Delsarte–Yudin and Cohn–Woo three-point bounds for 20 particles on the sphere S⁷ with the Gaussian core exp(−r²)

N = 20 classical particles lie on the unit sphere in ℝ⁸, and r is the chord between two. The energy E sums exp(−r²) over all 190 pairs, and E₀ is its minimum.

Bounds are rounded outwards (lower ones down, upper ones up). The percentages that pairs and triples leave or close come from the printed bounds.

With t = x·y = 1 − r²/2, a pair has f(t) = exp(2t − 2). The zonal polynomials of S⁷ are P₁ = t, P₂ = (8t² − 1)/7, P₃ = (10t³ − 3t)/7, P₄ = (40t⁴ − 20t² + 1)/21, … By the addition theorem, each structure factor S_k = 1 + (1/10) Σ_pairs P_k(t) is a sum of squares. For h = Σ c_k P_k,
E = 200 c₀ − 10 h(1) + Σ_pairs (f − h) + 10 Σ_(k≥1) c_k S_k,
so E₀ ≥ 200 c₀ − 10 h(1) if h ≤ f and c₁, c₂, … ≥ 0.

Where should h touch f? The uniform moments are ⟨t^j⟩ = 0, 1/8, 0, 3/80, … If S₁ to S_m vanished, a particle's 19 partners would have Σ t^j = 20⟨t^j⟩ − 1 = −1, 3/2, −1, −1/4, … up to j = m. Rule m, the Gauss or Radau quadrature for these sums, puts w partners at each root t of a polynomial. As f's derivatives are nonnegative, its Hermite interpolant there is an h ≤ f. Each has c_k ≥ 0, and proves E₀ ≥ 10 Σ w f. The last column is the rule's own 1 + Σ w P_(m+1)(t), which no real configuration can make negative. All entries are calculated from the unrounded t and w.
m | polynomial | t (w) | f(t) | lower bound | S_(m+1)
1 | 19t + 1 | −1/19 (19) | 0.1218 | 23.14 | −1.7
2 | (t + 1)(36t − 1) | −1 (1.49), 1/36 (17.51) | 0.01832, 0.1431 | 25.328 | −0.69
3 | 22t² + 14t − 1 | −0.701 (2.91), 0.065 (16.09) | 0.03329, 0.1541 | 25.754 | 1.8
At m = 4, the rule has a root outside (−1, 1). Rule 3 has S₅ = 1.3, S₆ = 0.54, S₇ = 0.97, S₈ = 1.1, S₉ = 1.1, and nothing negative up to k = 16, so by duality those degrees add nothing.

For an explicit h of degree 3, round the nodes to −0.7, −0.7, 0.1, 0.1 (doubled where h is tangent). Calculated unrounded and shown to 5 decimals, f's divided differences are
order 0: 0.03337, 0.03337, 0.1653, 0.1653
order 1: 0.06675, 0.16491, 0.3306
order 2: 0.1227, 0.20711
order 3: 0.10552
h = 0.03337 + 0.06675(t + 0.7) + 0.1227(t + 0.7)² + 0.10552(t + 0.7)²(t − 0.1)
= 0.13505 + 0.27546t + 0.25987t² + 0.10552t³
= 0.16753 + 0.30711 P₁ + 0.22739 P₂ + 0.07386 P₃.
Here f − h = (t + 0.7)²(t − 0.1)² f⁽⁴⁾(ξ)/24 ≥ 0, h(1) = 0.77589 and E₀ ≥ 25.74.

Could real particles follow rule 3? Call its shells A, B. The polynomials ℓ_a = Σ ℓ_ak P_k that are 1 on shell a and 0 on the others are 0.0846 − 1.3055 P₁, 0.9154 + 1.3055 P₁. Sums of their products would be uniform averages, so a pair in shell c, at t, would carry 20 Σ ℓ_ak ℓ_bk P_k(t)/n_k − ℓ_a(1)δ_bc − ℓ_b(1)δ_ac triangles with the other sides a and b, where n_k = 1, 8 counts harmonics. The table uses the unrounded t and ℓ.
ab on c | Gram determinant | count
AA on A | −1.164 | −0.403
AB on A | 0.076 | 2.316
BB on A | 0.494 | 13.771
AA on B | 0.076 | 0.419
AB on B | 0.494 | 2.494
BB on B | 0.988 | 12.593
The count is negative for AA on A. About one particle, each of its B partners would see others at azimuthal cosines −0.708 (×2.494), 0.061 (×12.593), so (from the unrounded values) their structure factors on S⁶ would start 0, 0, 0.17, 1.78, 1.39, 0.47.

For three distinct particles x, y, z let u = x·y, v = x·z, p = y·z − uv and q = (1 − u²)(1 − v²). The zonal polynomials of the azimuths about x become Q₀ = 1, Q₁ = p, Q₂ = (7p² − q)/6, Q₃ = (3p³ − pq)/2, Q₄ = (33p⁴ − 18p²q + q²)/16, Q₅ = (143p⁵ − 110p³q + 15pq²)/48, … Averaged over triples, M_k[i, j] = 18⟨u^i v^j Q_k⟩ + ⟨u^(i+j) (1 − u²)^k⟩ is positive semidefinite, by the same addition theorem, and the Gram determinant requires q ≥ p². A semidefinite program adds this up to total degree D, and interval arithmetic verifies its bound.
D | moments | nearest shells t (w) with w > 0.06, uncertified | lower bound | seconds
6 | 22 | −1 (0.3), −0.66 (2.5), 0.01 (9.1), 0.13 (7.1) | 25.7884 | 0.2
8 | 40 | −0.8 (2), −0.02 (13.1), 0.22 (3.9) | 25.85474 | 0.3
10 | 66 | −0.81 (2), 0 (15), 0.31 (2) | 25.8586885 | 3.2

The best of 1000 numerical descents has, numerically, the same distances around every particle. Its pairs lie at t = −0.809 (×20), 0 (×150), 0.309 (×20), where f = 0.02684, 0.1353, 0.2511 (at the unrounded t). Its verified energy gives 25.8586885 ≤ E₀ ≤ 25.8586889. Random positions average 32.822, so the correlation energy (the amount that the upper bound saves) is 6.963. Pairs alone leave 1.5% of the correlation energy. Triples close 32.9% of that at D = 6, 96.2% at D = 8 and over 99.9% at D = 10, leaving under 10⁻⁵%.

At D = 8 the gain over pairs (uncertified) falls to 86% without M₀, 22% without M₁ and 54% without M₂. It stays above 95% without any one of q ≥ p², M₃ and M₄. At D = 10, no pair's slack can exceed the gap, so interval bounds on it show that a ground state has every r in [1.17, 1.183], [1.404, 1.424] or [1.895, 1.909].